Raising a lower bound with T1 and T2 operators, a few at a time: the π electrons of the molecule C=BC(C)=CCl

The molecule C₄H₆BCl (SMILES C=BC(C)=CCl, with its heavy atoms numbered from the left). Bond lengths in Å: C1–B 1.39; C3–C5 1.33. We keep 6 electrons in 5 localized RHF/6-31G orbitals, and freeze the other 46. Filled in the mean field: 1 = p(Cl), 2 = π(C3–C5), 3 = π(C1–B). Empty: 4 = π*(C3–C5), 5 = π*(C1–B).

Let a_p and b_p remove an up and a down electron from orbital p, and E_pq = a_p†a_q + b_p†b_q. Then H = Σ h_pq E_pq + ½ Σ (pq|rs) (E_pq E_rs − δ_qr E_ps) is defined by these rounded integrals, with h_pq = h_qp and (pq|rs) = (qp|rs) = (rs|pq). Any others are set to zero. That can drop small repulsion integrals, apart from their mean field, which we add to h. With that and the rounding, this H is only a model of the active space. Energies are in millihartree.
h11 = −1738, h22 = −1714, h33 = −1413, h44 = −1382, h55 = −1158, h12 = −66, h13 = 15, h14 = 14, h15 = −3, h23 = −43, h24 = 27, h25 = −16, h34 = −42, h35 = 77, h45 = 75
(11|11) = 519, (11|22) = 231, (11|33) = 144, (11|44) = 237, (11|55) = 153, (22|22) = 451, (22|33) = 191, (22|44) = 459, (22|55) = 220, (33|33) = 421, (33|44) = 198, (33|55) = 418, (44|44) = 494, (44|55) = 229, (55|55) = 446
(12|12) = 4, (14|14) = 13, (23|23) = 6, (24|24) = 136, (25|25) = 13, (34|34) = 10, (35|35) = 117, (45|45) = 9
(11|12) = 9, (11|14) = 46, (11|15) = −7, (11|24) = −39, (11|25) = 10, (11|34) = 12, (11|35) = −18, (11|45) = −4, (22|13) = −6, (22|14) = −32, (22|24) = −6, (22|25) = 39, (22|34) = 36, (22|35) = −41, (22|45) = 12, (33|12) = −5, (33|13) = 4, (33|14) = −8, (33|15) = 7, (33|24) = 29, (33|25) = −30, (33|34) = −33, (33|35) = 41, (44|13) = −7, (44|14) = −35, (44|23) = 5, (44|24) = 15, (44|25) = 42, (44|34) = 38, (44|35) = −42, (44|45) = 18, (55|12) = −6, (55|14) = −11, (55|15) = 7, (55|23) = 9, (55|24) = 39, (55|25) = −31, (55|34) = −28, (55|35) = 12, (55|45) = 5
(12|24) = −20, (12|45) = −4, (13|35) = 5, (14|24) = −8, (14|25) = −4, (14|34) = −4, (23|24) = 20, (23|35) = −17, (23|45) = 5, (24|35) = −9, (24|45) = 26, (25|34) = 9, (34|35) = −12, (35|45) = −16

E₀ is the lowest energy of this finite-basis H for 6 electrons with total spin 0. ⟨H⟩ is linear in the moments γ_pq = ⟨E_pq⟩ and Γ(pq|rs) = ⟨E_pq E_rs⟩ − δ_qr γ_ps, the spin-free one- and two-electron reduced density matrices (RDMs). As H is real, we can take the state to be real, with γ_pq = γ_qp and Γ(pq|rs) = Γ(rs|pq) = Γ(qp|sr). Minimizing ⟨H⟩ over all values of the moments that meet a chosen set of necessary conditions is a semidefinite program, and gives a lower bound (the variational 2-RDM method, or bootstrap).

Our operators are the excitations E_pq, the triplet excitations M_pq = √6 b_p†a_q, the singlet pairs S_pq = b_q a_p + b_p a_q, the triplet pairs T_pq = √6 a_q a_p, the hole pairs S† and T†, and c_p = √2 a_p and c†. The square roots only clear fractions. Averaging a state over all directions of its spin leaves γ and Γ unchanged, so we always do so, for trial states too. Then γ and Γ determine the averages of our operators' products, through ⟨a_p†a_q⟩ = γ_pq/2, ⟨a_p†b_r†b_s a_q⟩ = [2Γ(pq|rs) + Γ(ps|rq)]/6 and ⟨a_p†a_r†a_s a_q⟩ = [Γ(pq|rs) − Γ(ps|rq)]/6, and the same with a and b exchanged.

The N-representability conditions that we impose are:
- Sum rules, two for the number of electrons and one for the total spin: Σ γ_pp = 6, Σ_r Γ(pq|rr) = 5γ_pq and Σ_r Γ(pr|rq) = −γ_pq.
- The square O†O has ⟨O†O⟩ ≥ 0 for every real combination O of the operators in a chosen basis, so that their moment matrix ⟨A†B⟩ is positive semidefinite. It has a block for each type of operator, and the constant 1 counts as type E. Complete blocks give the P (S, T), Q (S†, T†) and G (E, M) conditions.

For a cubic operator O, the three-body terms cancel in the anticommutator {O†, O} = O†O + OO†, which we take as its square. So ⟨{O†, O}⟩ ≥ 0 is one more condition on the same moments (Erdahl). Cubic operators in the basis get blocks of their own, with entries ⟨{A†, B}⟩. The blocks Ec and Ma hold the products E_pq c_r (spin 1/2) and M_pq a_r (spin 3/2), and if complete they give the T2 condition. Sc and Ta hold S_pq c_r (spin 1/2) and T_pq a_r (spin 3/2), and give T1. Not all are independent, as S_pq c_r + S_qr c_p + S_rp c_q = 0.

This H is small enough to diagonalize, so we do that first. To make a trial state, we take the main kets of the exact lowest state, and optimize and round their amplitudes. This trial state, which we don't normalize, gives an upper bound. In its kets, pq creates the singlet pair a_p†b_q† + a_q†b_p†, and pp creates a_p†b_p†.
ψ = 1000|11 22 33⟩ − 189|11 33 44⟩ − 181|11 22 55⟩ + 40|11 22 45⟩ + 33|11 44 55⟩ − 28|11 25 34⟩ − 22|12 33 44⟩ + 21|11 33 45⟩ − 15|11 23 44⟩ − 12|11 22 35⟩ − 12|11 22 44⟩ − 9|11 23 55⟩ − 9|22 33 44⟩ − 8|11 33 55⟩ + 7|11 25 33⟩ − 6|11 24 35⟩ − 6|11 25 44⟩ + 6|11 34 55⟩ + 4|12 44 55⟩ + 4|14 22 33⟩ − 3|15 24 33⟩ + 2|11 24 55⟩ + 2|11 35 44⟩ − 2|13 22 44⟩ − 2|14 22 55⟩ + 2|15 22 34⟩ + 2|22 44 55⟩
Its energy is U ≈ −6144.809, and its correlation energy, counted from its first ket, is 50. The orbitals hold 2.00, 1.93, 1.93, 0.08 and 0.07 electrons, each rounded separately. By the gap we mean U minus the lower bound, and by a gain or loss a rise or fall of the lower bound. We also use E₀ to judge our progress and decide when to stop.

We start with every linear and quadratic operator in the basis. The bound is then −6145.827.

At each step we look for single operators or small groups that would rule out the current minimizer, and shortlist them, mainly by cheap estimates that use ψ. We try each candidate by solving again, and keep the one that raises the bound most per operator. Those that we show or work through are picked afterwards: the winner, and a sample that favours large gains and violations. Choices are made before rounding, and ties or very near ties are broken arbitrarily. Gains, losses and computed bounds follow from the rounded gaps, so a very small gain or loss shows as zero. Moments, matrix entries, weights and other diagnostics are each rounded from unrounded values, so they can disagree in the last digits, or show as zero when small. Numbers are computed in floating point unless they are called proved. Proved bounds are rounded outwards, and the windows between them come from the printed numbers, as do percentages. By the minimizer we mean the optimal moments, taken near their analytic centre if they aren't unique.

The dual solution is a certificate: it writes ⟨H⟩ as the bound plus nonnegative terms, such as weighted squares. A term's slack is its value in ψ, so the slacks add up to the gap and show where the bound, or ψ, falls short. In a tight certificate, an operator's square can therefore have a large weight only if the operator nearly annihilates ψ. A certificate's split into squares isn't unique, so squares that we quote in different places can come from different splits. If a square averages to −v at the minimizer, forcing it up to zero should raise the bound by about kv²/2, where k is its stiffness. A new operator often gains more than that, since it allows other squares too. One extra solve gives the stiffness of every square: 1/k = gᵀ(∇²Φ)⁻¹g, where g is the gradient of that average with respect to the independent moments, and Φ = −μ Σ log det is the interior-point solver's barrier, summed over the blocks and scalar inequalities, at the central path's point with μ = gap/200.

Step 1. The gap is 1.018. We try 22 candidates, and show 6.
Slack in each block or other part of the certificate, leaving out any that rounds to zero: E 0.42, M 0.29, S 0.14, S† 0.12, T† 0.05.
The off-diagonal moments that lower the minimizer's energy most, relative to ψ, are Γ(22|25) = 0.004 (0.013 in ψ; coefficient 78 in ⟨H⟩, counting every term with this moment), Γ(35|35) = −0.353 (−0.348 in ψ; coefficient 117 in ⟨H⟩) and Γ(11|24) = 0.008 (0.000 in ψ; coefficient −78 in ⟨H⟩).
add | lowest eigenvector of the enlarged matrix | eigenvalue −v | eigenvector's square in ψ | k | kv²/2 | gain
E32c2, E52c4, E52c5 | 0.9 E52c4 − 0.3 E32c2 + 0.1 E52c5 | −0.0069 | 0.0063 | 5500 | 0.13 | 0.135
M22a3, M42a5 | M22a3 − 0.2 M42a5 | −0.0076 | 0.0048 | 5400 | 0.16 | 0.146
M22a4, M32a5, M54a5 | 0.7 M54a5 + 0.7 M22a4 − 0.3 M32a5 | −0.020 | 0.0048 | 1700 | 0.34 | 0.308
M23a5, M32a5, M54a5 | 0.9 M54a5 − 0.4 M23a5 − 0.2 M32a5 | −0.014 | 0.0058 | 2900 | 0.28 | 0.312
M32a5, M54a5 | M54a5 − 0.2 M32a5 | −0.010 | 0.0030 | 5300 | 0.27 | 0.225
S25c3, S33c4 | S25c3 − 0.2 S33c4 | −0.014 | 0.0028 | 3500 | 0.34 | 0.342
We keep S25c3 and S33c4.

Step 2. The gap is 0.676. We try 46 candidates, and show 9.
Slack by part: E 0.26, M 0.14, S 0.10, S† 0.08, T† 0.04, Sc 0.06.
Terms with most slack, taking at most one from each block: the square of E55 + 0.99 E33 − 0.52 E44 − 0.99 + … with weight 103 has 0.11; the square of M24 + 0.5 M35 + 0.33 M55 − 0.29 M44 + … with weight 30 has 0.08; the square of S25c3 − 0.16 S33c4 with weight 46 has 0.06.
The minimizer has Γ(22|55) = 0.126 (0.131 in ψ) and γ34 = 0.008 (−0.001 in ψ; coefficient −84 in ⟨H⟩). For A = S25c3, B = S25c4 and C = S33c4,
⟨{A†, A}⟩ = 4 − 2γ22 − 2γ33 − 2γ55 + Γ(22|33) + 2Γ(22|55) + 2Γ(25|52) + Γ(33|55) = 0.0126
⟨{A†, B}⟩ = −2γ34 + Γ(22|34) + Γ(34|55) = −0.0012, ⟨{B†, B}⟩ = 4 − 2γ22 − 2γ44 − 2γ55 + Γ(22|44) + 2Γ(22|55) + 2Γ(25|52) + Γ(44|55) = 0.015
⟨{A†, C}⟩ = −2Γ(23|54) − 2Γ(24|53) = 0.0797, ⟨{B†, C}⟩ = 4Γ(23|53) = 0.021, ⟨{C†, C}⟩ = 8 − 8γ33 − 4γ44 + 4Γ(33|33) + 4Γ(33|44) = 0.505
So O = A + 0.3B − 0.17C has ⟨{O†, O}⟩ = −0.0014, against 0.00066 in ψ.
Adding S25c4 would give the enlarged matrix the lowest eigenvalue −0.0012, whose eigenvector's square has stiffness 32000, which suggests a gain of 0.023. It gains 0.038.
Other candidates:
add | eigenvector | −v | in ψ | k | kv²/2 | gain
M23a4, M33a5 | M33a5 − 0.2 M23a4 | −0.0058 | 0.0010 | 6300 | 0.11 | 0.100
M23a4, M33a5, M44a5 | 0.7 M33a5 − 0.7 M44a5 − 0.2 M23a4 | −0.012 | 0.0009 | 1900 | 0.14 | 0.115
S22c3 | S25c3 − 0.2 S33c4 − 0.007 S22c3 | −0.00041 | 0.00094 | 80000 | 0.007 | 0.012
S22c5, S34c1, S34c2 | S34c2 − 0.2 S22c5 − 0.1 S34c1 − 0.09 S25c3 + … | −0.0078 | 0.00091 | 4200 | 0.13 | 0.139
S22c5, S34c2 | S34c2 − 0.2 S22c5 − 0.1 S25c3 + … | −0.0061 | 0.0027 | 3900 | 0.073 | 0.082
S23c5 | 0.8 S25c3 − 0.5 S23c5 − 0.2 S33c4 | −0.00051 | 0.0018 | 32000 | 0.004 | 0.010
S24c5 | 0.9 S25c3 − 0.4 S24c5 − 0.1 S33c4 | −0.0017 | 0.0021 | 9700 | 0.014 | 0.023
S44c3 | S25c3 − 0.2 S33c4 + 0.05 S44c3 | −0.0011 | 0.00072 | 35000 | 0.021 | 0.033
We keep M23a4 and M33a5.

Step 3. The gap is 0.576. We try 51 candidates, and show 12.
(a) The minimizer has Γ(33|34) = 0.011 (−0.001 in ψ; coefficient −66 in ⟨H⟩). For A = M33a5, B = M43a5, C = M32a3 and D = M23a4,
⟨{A†, A}⟩ = 3γ33 − 3Γ(33|33) − Γ(33|55) − 2Γ(35|53) = 0.0106
⟨{A†, B}⟩ = 3γ34 − 3Γ(33|34) − 2Γ(34|55) − Γ(35|54) = −0.0013, ⟨{B†, B}⟩ = 3γ44 − 2Γ(33|44) + Γ(33|55) − Γ(34|43) − Γ(35|53) − 2Γ(44|55) − Γ(45|54) = 0.005
⟨{A†, C}⟩ = 2Γ(23|35) + Γ(25|33) = 0.0039, ⟨{B†, C}⟩ = Γ(23|45) + 2Γ(25|43) = 0.0028, ⟨{C†, C}⟩ = 3γ33 − Γ(22|33) − 2Γ(23|32) − 3Γ(33|33) = 0.006
⟨{A†, D}⟩ = −2Γ(23|54) − Γ(24|53) = 0.064, ⟨{B†, D}⟩ = −3Γ(24|54) = 0.018, ⟨{C†, D}⟩ = 3Γ(23|24) = 0.001, ⟨{D†, D}⟩ = 3γ22 − 2Γ(22|33) − 2Γ(22|44) − Γ(23|32) − Γ(24|42) + Γ(33|44) − Γ(34|43) = 0.39
So O = A + 0.7B − 0.5C − 0.2D has ⟨{O†, O}⟩ = −0.0080, against 0.0013 in ψ.
Adding M32a3 and M43a5 would give eigenvalue −0.0045 and stiffness 4000, so we expect 0.041. They gain 0.066, and separately they gain 0.028 and 0.024.
(b) The minimizer has γ55 = 0.0715 (0.0701 in ψ) and Γ(45|45) = 0.015 (0.007 in ψ; coefficient 9 in ⟨H⟩). For A = S55c3, B = S24c5 and C = S44c3,
⟨{A†, A}⟩ = 8 − 4γ33 − 8γ55 + 4Γ(33|55) + 4Γ(55|55) = 0.0058
⟨{A†, B}⟩ = −2Γ(23|45) − 2Γ(25|43) = 0.0026, ⟨{B†, B}⟩ = 4 − 2γ22 − 2γ44 − 2γ55 + 2Γ(22|44) + Γ(22|55) + 2Γ(24|42) + Γ(44|55) = 0.005
⟨{A†, C}⟩ = 4Γ(45|45) = 0.060, ⟨{B†, C}⟩ = 2Γ(24|53) = −0.023, ⟨{C†, C}⟩ = 8 − 4γ33 − 8γ44 + 4Γ(33|44) + 4Γ(44|44) = 0.51
So O = A − 0.7B − 0.1C has ⟨{O†, O}⟩ = −0.0055, against 0.0013 in ψ.
Adding S24c5, S44c3 and S55c3 would give eigenvalue −0.0056 and stiffness 4000, so we expect 0.063. They gain 0.137, and separately they gain 0.010, 0.031 and 0.000.
Gains from other candidates: M22a5 → 0.006; M32a3 → 0.028; M32a3 and M33a4 → 0.061; M32a4 → 0.003; M33a4 → 0.020; M43a5 → 0.024; M54a5 → 0.011; S22c3 → 0.008; S22c4 → 0.007; S25c4 → 0.028.
We keep S24c5, S44c3 and S55c3.

Step 4. The gap is 0.439. We try 50 candidates, and show 9.
Slack by part: E 0.175, M 0.064, S 0.026, S† 0.068, T† 0.025, Ma 0.017, Sc 0.064.
Terms with most slack: the square of E55 + 0.96 E33 − 0.56 E44 − 0.87 + … with weight 78 has 0.07; the square of S25c3 + 0.42 S55c3 − 0.42 S24c5 − 0.15 S33c4 + … with weight 30 has 0.044; the square of M24 + 0.62 M55 + 0.59 M22 + 0.35 M13 + … with weight 19 has 0.031.
The minimizer has Γ(34|44) = −0.0017 (0.0009 in ψ; coefficient 76 in ⟨H⟩) and Γ(44|55) = 0.015 (0.011 in ψ). For A = M44a5, B = M43a5, C = M32a3 and D = M23a4,
⟨{A†, A}⟩ = 3γ44 − 3Γ(44|44) − Γ(44|55) − 2Γ(45|54) = 0.0064
⟨{A†, B}⟩ = −3Γ(34|44) + Γ(34|55) − Γ(35|54) = 0.0032, ⟨{B†, B}⟩ = 3γ44 − 2Γ(33|44) + Γ(33|55) − Γ(34|43) − Γ(35|53) − 2Γ(44|55) − Γ(45|54) = 0.0047
⟨{A†, C}⟩ = 0, ⟨{B†, C}⟩ = Γ(23|45) + 2Γ(25|43) = 0.004, ⟨{C†, C}⟩ = 3γ33 − Γ(22|33) − 2Γ(23|32) − 3Γ(33|33) = 0.008
⟨{A†, D}⟩ = Γ(23|54) + 2Γ(24|53) = −0.048, ⟨{B†, D}⟩ = −3Γ(24|54) = 0.013, ⟨{C†, D}⟩ = 3Γ(23|24) = 0.003, ⟨{D†, D}⟩ = 3γ22 − 2Γ(22|33) − 2Γ(22|44) − Γ(23|32) − Γ(24|42) + Γ(33|44) − Γ(34|43) = 0.39
So O = A − 0.8B + 0.2C + 0.1D has ⟨{O†, O}⟩ = −0.0043, against 0.0031 in ψ.
Adding M32a3, M43a5 and M44a5 would give eigenvalue −0.0073 and stiffness 2800, so we expect 0.075. They gain 0.088, and separately they gain 0.012, 0.060 and 0.003.
Other candidates:
add | eigenvector | −v | in ψ | k | kv²/2 | gain
M22a3 | M33a5 − 0.2 M23a4 − 0.2 M22a3 | −0.00025 | 0.0011 | 66000 | 0.002 | 0.004
M23a5 | M33a5 − 0.2 M23a5 − 0.2 M23a4 | −0.00037 | 0.0011 | 44000 | 0.003 | 0.005
M43a5 | 0.8 M33a5 + 0.6 M43a5 − 0.2 M23a4 | −0.0045 | 0.0016 | 4500 | 0.046 | 0.060
M44a5 | 0.8 M33a5 − 0.6 M44a5 − 0.2 M23a4 | −0.00054 | 0.00082 | 8500 | 0.001 | 0.003
S33c2 | 0.7 S25c3 − 0.6 S24c5 + 0.3 S55c3 − 0.016 S33c2 + … | −0.0013 | 0.00039 | 59000 | 0.050 | 0.041
S34c2 | 0.8 S25c3 − 0.4 S24c5 + 0.4 S55c3 − 0.1 S34c2 + … | −0.00025 | 0.0014 | 140000 | 0.004 | 0.008
S35c4 | 0.7 S55c3 − 0.5 S24c5 + 0.4 S35c4 + 0.4 S25c3 + … | −0.0015 | 0.0020 | 12000 | 0.014 | 0.028
S45c3 | 0.7 S25c3 + 0.5 S55c3 − 0.5 S24c5 − 0.2 S45c3 + … | −0.00073 | 0.0010 | 37000 | 0.010 | 0.018
We keep M43a5, which takes two electrons from π(C1–B) and π*(C1–B) and puts one into π*(C3–C5). Since M43a5 takes an electron from the nearly empty π*(C1–B), and its adjoint puts an electron into the nearly full π(C1–B), both nearly annihilate ψ, and its square averages to only 0.0034 there. The new certificate has M43a5 in the square of M33a5 + 0.4 M43a5 − 0.18 M23a4, with weight 25, and its cross terms with M43a5 supply −59 of the coefficient −66 of Γ(33|34) in ⟨H⟩.

Step 5. The gap is 0.379. We try 51 candidates, and show 7.
The minimizer has Γ(44|44) = 0.0728 (0.0715 in ψ) and Γ(23|34) = −0.006 (−0.001 in ψ; coefficient 0 in ⟨H⟩). For A = M44a5, B = M33a4, C = M32a3 and D = M23a4,
⟨{A†, A}⟩ = 3γ44 − 3Γ(44|44) − Γ(44|55) − 2Γ(45|54) = 0.00625
⟨{A†, B}⟩ = Γ(33|45) + 2Γ(34|53) = −0.00082, ⟨{B†, B}⟩ = 3γ33 − 3Γ(33|33) − Γ(33|44) − 2Γ(34|43) = 0.0039
⟨{A†, C}⟩ = 0, ⟨{B†, C}⟩ = 2Γ(23|34) + Γ(24|33) = −0.0038, ⟨{C†, C}⟩ = 3γ33 − Γ(22|33) − 2Γ(23|32) − 3Γ(33|33) = 0.0073
⟨{A†, D}⟩ = Γ(23|54) + 2Γ(24|53) = −0.0481, ⟨{B†, D}⟩ = 3γ23 − 3Γ(23|33) − 2Γ(23|44) − Γ(24|43) = −0.0071, ⟨{C†, D}⟩ = 3Γ(23|24) = −0.001, ⟨{D†, D}⟩ = 3γ22 − 2Γ(22|33) − 2Γ(22|44) − Γ(23|32) − Γ(24|42) + Γ(33|44) − Γ(34|43) = 0.395
So O = A + 0.6B + 0.3C + 0.13D has ⟨{O†, O}⟩ = −0.0011, against 0.0011 in ψ.
Adding M32a3, M33a4 and M44a5 would give eigenvalue −0.0033 and stiffness 6000, so we expect 0.033. They gain 0.047, and separately they gain 0.024, 0.008 and 0.006.
Other candidates:
add | eigenvector | −v | in ψ | k | kv²/2 | gain
M32a3 | 0.8 M33a5 + 0.5 M43a5 − 0.4 M32a3 − 0.1 M23a4 | −0.0015 | 0.00066 | 15000 | 0.017 | 0.024
M53a5 | 0.9 M33a5 + 0.3 M43a5 − 0.2 M23a4 − 0.08 M53a5 | −0.00012 | 0.0012 | 200000 | 0.001 | 0.003
S22c5 | 0.8 S55c3 − 0.6 S24c5 − 0.09 S44c3 − 0.017 S22c5 + … | −0.00015 | 0.00090 | 380000 | 0.004 | 0.006
S33c2 | 0.7 S25c3 − 0.6 S24c5 + 0.3 S55c3 − 0.014 S33c2 + … | −0.0010 | 0.00039 | 58000 | 0.029 | 0.027
S33c5 | 0.7 S25c3 + 0.6 S55c3 − 0.4 S24c5 − 0.2 S33c5 + … | −0.00092 | 0.0011 | 33000 | 0.014 | 0.023
S45c1 | 0.8 S55c3 − 0.6 S24c5 − 0.2 S25c3 − 0.05 S45c1 + … | −0.000070 | 0.00077 | 550000 | 0.001 | 0.003
We keep S33c2, which takes three electrons from π(C3–C5) and π(C1–B). To see why S24c5 and S33c2 go together, note that S24c5|11 22 45⟩ = −0.5 S33c2|11 22 33⟩. These kets have amplitudes 40 and 1000 in ψ, so they cancel in S24c5 + 0.02 S33c2. Its square averages to 0.0023 in ψ, against 0.0052 for S24c5 alone. The new certificate has S33c2 in the square of S25c3 − 0.62 S24c5 + 0.49 S55c3 − 0.013 S33c2 + …, with weight 25.

Step 6. The gap is 0.352. We try 52 candidates, and show 10.
add | eigenvector | −v | in ψ | k | kv²/2 | gain
M22a3 | 0.9 M33a5 + 0.3 M43a5 − 0.2 M22a3 − 0.2 M23a4 | −0.00030 | 0.0013 | 85000 | 0.004 | 0.006
M23a5 | 0.9 M33a5 + 0.3 M43a5 − 0.2 M23a5 − 0.2 M23a4 | −0.00034 | 0.0013 | 69000 | 0.004 | 0.006
M32a3 | 0.8 M33a5 + 0.5 M43a5 − 0.4 M32a3 − 0.1 M23a4 | −0.0016 | 0.00069 | 15000 | 0.019 | 0.025
M32a3, M33a4 | 0.7 M33a5 − 0.4 M32a3 − 0.4 M33a4 + 0.3 M43a5 + … | −0.0027 | 0.00040 | 7800 | 0.028 | 0.041
S13c5 | 0.7 S55c3 − 0.6 S24c5 − 0.5 S25c3 − 0.1 S13c5 + … | −0.000089 | 0.00047 | 190000 | 0.001 | 0.002
S25c4 | 0.7 S25c4 − 0.6 S55c3 + 0.3 S25c3 + 0.2 S24c5 + … | −0.0014 | 0.00013 | 6600 | 0.006 | 0.008
S35c4 | 0.6 S24c5 − 0.5 S55c3 − 0.5 S25c3 − 0.4 S35c4 + … | −0.0010 | 0.00078 | 20000 | 0.010 | 0.020
S44c2 | 0.7 S55c3 − 0.6 S24c5 + 0.3 S25c3 + 0.2 S44c2 + … | −0.00018 | 0.00053 | 170000 | 0.003 | 0.004
S45c2 | 0.7 S55c3 + 0.6 S45c2 − 0.2 S25c3 + 0.07 S24c5 + … | −0.0015 | 0.00027 | 6000 | 0.007 | 0.008
S55c4 | 0.7 S55c3 − 0.7 S24c5 + 0.1 S25c3 + 0.009 S55c4 + … | −0.00026 | 0.00056 | 140000 | 0.005 | 0.007
We keep M32a3, which takes two electrons from π(C3–C5) and π(C1–B) and puts one into π(C1–B). The new certificate has M32a3 in the square of M33a5 + 0.39 M43a5 − 0.27 M32a3 − 0.18 M23a4, with weight 26, and its cross terms with M32a3 supply −28 of the coefficient −34 of Γ(23|35) in ⟨H⟩.

Step 7. The gap is 0.327. We try 51 candidates, and show 7.
Slack by part: E 0.159, M 0.045, S 0.019, S† 0.043, T† 0.007, Ma 0.020, Sc 0.034.
Terms with most slack: the square of E55 + 0.94 E33 + 0.69 E24 − 1.17 + … with weight 66 has 0.06; the square of S24† + 0.74 S22† − 0.71 S35† + 0.52 S33† + … with weight 26 has 0.022; the square of S55c3 − 0.88 S24c5 − 0.43 S25c3 − 0.12 S44c3 + … with weight 24 has 0.022.
(a) The minimizer has γ55 = 0.0710 (0.0701 in ψ). For A = S55c3, B = S24c5, C = S33c5 and D = S44c3,
⟨{A†, A}⟩ = 8 − 4γ33 − 8γ55 + 4Γ(33|55) + 4Γ(55|55) = 0.00470
⟨{A†, B}⟩ = −2Γ(23|45) − 2Γ(25|43) = 0.00107, ⟨{B†, B}⟩ = 4 − 2γ22 − 2γ44 − 2γ55 + 2Γ(22|44) + Γ(22|55) + 2Γ(24|42) + Γ(44|55) = 0.0052
⟨{A†, C}⟩ = 4γ35 − 4Γ(33|35) − 4Γ(35|55) = 0.0032, ⟨{B†, C}⟩ = 4Γ(23|43) = −0.0009, ⟨{C†, C}⟩ = 8 − 8γ33 − 4γ55 + 4Γ(33|33) + 4Γ(33|55) = 0.017
⟨{A†, D}⟩ = 4Γ(45|45) = 0.0396, ⟨{B†, D}⟩ = 2Γ(24|53) = −0.0194, ⟨{C†, D}⟩ = −4Γ(34|54) = −0.002, ⟨{D†, D}⟩ = 8 − 4γ33 − 8γ44 + 4Γ(33|44) + 4Γ(44|44) = 0.525
So O = A − 0.6B − 0.2C − 0.1D has ⟨{O†, O}⟩ = −0.00061, against 0.0012 in ψ.
Adding S33c5 would give eigenvalue −0.00067 and stiffness 44000, so we expect 0.010. It gains 0.018.
(b) The minimizer has Γ(23|54) = −0.0288 (−0.0263 in ψ; coefficient 10 in ⟨H⟩). For A = M33a5, B = M33a4 and C = M23a4,
⟨{A†, A}⟩ = 3γ33 − 3Γ(33|33) − Γ(33|55) − 2Γ(35|53) = 0.01166
⟨{A†, B}⟩ = −Γ(33|45) − 2Γ(34|53) = 0.00025, ⟨{B†, B}⟩ = 3γ33 − 3Γ(33|33) − Γ(33|44) − 2Γ(34|43) = 0.0034
⟨{A†, C}⟩ = −2Γ(23|54) − Γ(24|53) = 0.0674, ⟨{B†, C}⟩ = 3γ23 − 3Γ(23|33) − 2Γ(23|44) − Γ(24|43) = −0.0072, ⟨{C†, C}⟩ = 3γ22 − 2Γ(22|33) − 2Γ(22|44) − Γ(23|32) − Γ(24|42) + Γ(33|44) − Γ(34|43) = 0.400
So O = A − 0.4B − 0.18C has ⟨{O†, O}⟩ = −0.00034, against 0.0014 in ψ.
Adding M33a4 would give eigenvalue −0.00091 and stiffness 22000, so we expect 0.009. It gains 0.016.
Gains from other candidates: M34a5 → 0.007; S24c3 → 0.006; S34c5, S35c4 and S55c2 → 0.045; S45c1 → 0.002; S55c2 → 0.014.
We keep S33c5, which takes three electrons from π(C1–B) and π*(C1–B). Since S33c5 takes an electron from the nearly empty π*(C1–B), and its adjoint puts an electron into the nearly full π(C1–B), both nearly annihilate ψ, and its square averages to only 0.017 there. The new certificate has S33c5 in the square of S55c3 − 0.85 S24c5 + 0.68 S25c3 − 0.22 S33c5 + …, with weight 20, and its cross terms with S33c5 supply 34 of the coefficient 82 of Γ(33|35) in ⟨H⟩.

Step 8. The gap is 0.309. We try 50 candidates.
As a check, we then solve for each operator not yet in block Sc, with these gains: S11c2 → 0.000; S11c3 → 0.001; S11c4 → 0.000; S11c5 → 0.000; S12c3 → 0.002; S12c4 → 0.000; S12c5 → 0.000; S13c2 → 0.001; S13c4 → 0.003; S13c5 → 0.003; S14c2 → 0.000; S14c3 → 0.005; S14c5 → 0.001; S15c2 → 0.002; S15c3 → 0.000; S15c4 → 0.002; S22c1 → 0.002; S22c3 → 0.000; S22c4 → 0.002; S22c5 → 0.001; S23c1 → 0.000; S23c4 → 0.008; S23c5 → 0.000; S24c1 → 0.001; S24c3 → 0.007; S25c1 → 0.001; S25c4 → 0.006; S33c1 → 0.003; S34c1 → 0.001; S34c2 → 0.001; S34c5 → 0.004; S35c1 → 0.003; S35c2 → 0.000; S35c4 → 0.004; S44c1 → 0.003; S44c2 → 0.011; S44c5 → 0.004; S45c1 → 0.003; S45c2 → 0.006; S45c3 → 0.006; S55c1 → 0.001; S55c2 → 0.023; S55c4 → 0.003.
The best of these is also the best of our candidates. We keep S55c2, which takes three electrons from π(C3–C5) and π*(C1–B). The new certificate has S55c2 in the square of S55c3 − 0.4 S25c3 − 0.14 S33c5 + 0.07 S55c2 + …, with weight 30, and its cross terms with S55c2 supply −18 of the coefficient −86 of γ23 in ⟨H⟩.

Step 9. The gap is 0.286. We try 52 candidates, and show 7.
add | eigenvector | −v | in ψ | k | kv²/2 | gain
M22a4 | 0.8 M33a5 + 0.4 M43a5 − 0.4 M32a3 + 0.1 M22a4 + … | −0.00022 | 0.00050 | 230000 | 0.006 | 0.005
M32a5 | 0.8 M33a5 + 0.4 M43a5 − 0.4 M32a3 + 0.021 M32a5 + … | −0.00017 | 0.00047 | 290000 | 0.004 | 0.004
M33a4 | 0.7 M33a5 − 0.5 M33a4 − 0.4 M32a3 + 0.3 M43a5 + … | −0.00093 | 0.00042 | 20000 | 0.009 | 0.013
S14c3 | 0.9 S25c3 + 0.3 S24c5 − 0.1 S33c4 − 0.03 S14c3 + … | −0.00011 | 0.00027 | 360000 | 0.002 | 0.004
S25c4 | 0.8 S25c4 + 0.4 S25c3 − 0.4 S55c3 + 0.2 S24c5 + … | −0.00091 | 0.00013 | 6700 | 0.003 | 0.011
S45c2 | 0.9 S45c2 − 0.3 S25c3 + 0.3 S55c3 − 0.2 S24c5 + … | −0.0013 | 0.00022 | 6300 | 0.005 | 0.011
S55c4 | 0.9 S25c3 − 0.2 S33c5 − 0.2 S33c4 − 0.014 S55c4 + … | −0.00010 | 0.00030 | 97000 | <0.001 | 0.001
We keep M33a4, which takes two electrons from π(C1–B) and π*(C3–C5) and puts one into π(C1–B).

Step 10. The gap is 0.273. We try 51 candidates, and show 7.
Gains from some candidates: M22a3 → 0.006; M32a4 → 0.000; M34a5 and M43a4 → 0.015; S24c3 → 0.005; S25c4 → 0.009; S44c2 → 0.006; S45c2 → 0.009.
A larger group can help where its members can't. So when progress is slow, we may also add many of a block's operators at once, and repeatedly drop those that the certificate needs least. Of the groups along the way that are small enough for one step (never over 14) and keep over 15% of the gain that the pruning starts with, we take the one that gains most per operator. Blocks that are hardly violated or lack fewer than four operators are left out. A dash means that the operators added gain too little to be worth pruning, or that pruning left no such group. In block Ec the pruning starts from only 64 of the missing operators.
block | lowest eigenvalue if complete | missing operators | gain from all | group left by pruning | its gain | per operator
Ec | −0.0039 | 125 | 0.249 | – | – | –
Ma | −0.0045 | 45 | 0.217 | M22a4, M23a5, M24a5, M31a5, M32a4, M32a5, M41a2, M42a3, M42a5, M44a5, M51a3, M53a5 | 0.091 | 0.0076
Sc | −0.0048 | 42 | 0.210 | S11c2, S22c1, S22c3, S22c4, S22c5, S23c1, S34c5, S35c4, S44c2, S44c5, S55c4 | 0.109 | 0.010
We keep S11c2, S22c1, S22c3, S22c4, S22c5, S23c1, S34c5, S35c4, S44c2, S44c5 and S55c4.

In tables, O combines the new operators, and perhaps some already in the basis, so that its square has a negative average at the minimizer.

Steps 11 and 12, showing only what we keep:
step | gap | add | O | ⟨{O†, O}⟩ | in ψ | gain
11 | 0.164 | S12c3 | (no short one found with round coefficients and a sizeable violation) | – | – | 0.013
12 | 0.151 | S23c5 | (no short one found with round coefficients and a sizeable violation) | – | – | 0.016

With 26 operators added, the bound is −6144.944 and the gap is 0.135. We stop here to keep the program small.

To judge what completing one block would gain, we can add up kv²/2 over the negative eigenvectors that it would have at the last minimizer:
block | lowest eigenvalue | Σ kv²/2 | gain
Ec | −0.0015 | 0.16 | 0.111
Ma | −0.0012 | 0.066 | 0.079
Sc | −0.0012 | 0.048 | 0.072
Ta | 0 | 0 | 0.000
Completing every cubic block would leave a gap of 0.024.

The sum-of-squares certificate for the conditions that we chose, rounded to rational numbers and verified in exact arithmetic, proves E₀ ≥ −6144.945. These are some of its main squares:
weight | operator | slack
165 | E24 + 0.35 E25 + 0.21 E44 − 0.26 + … | 0.028
58 | S22† − 0.35 S14† − 0.21 S24† + 0.19 S44† + … | 0.002
76 | S34c5 − 0.32 S33c5 + 0.32 S35c4 + 0.28 S23c5 + … | 0.006
53 | S44c2 − 0.47 S55c3 − 0.41 S35c4 − 0.28 S23c5 + … | 0.007
38 | S35c4 − 0.53 S24c5 − 0.48 S23c5 − 0.39 S25c3 + … | 0.005
22 | S33c5 − 0.78 S55c3 − 0.72 S24c5 − 0.23 S22c4 + … | 0.006
Note that S22†|11 33 44⟩ = S44†|11 22 33⟩. These kets have amplitudes −189 and 1000 in ψ, so they cancel in S22† + 0.19 S44†. Its square averages to 0.0038 in ψ, against 0.14 for S22† alone.

With the trial state, we have proved −6144.945 ≤ E₀ ≤ −6144.808, a window of 0.137, or 0.27% of ψ's correlation energy. Our earlier diagonalization gave E₀ ≈ −6144.832, so the lower bound is off by 0.113 and the upper by 0.024.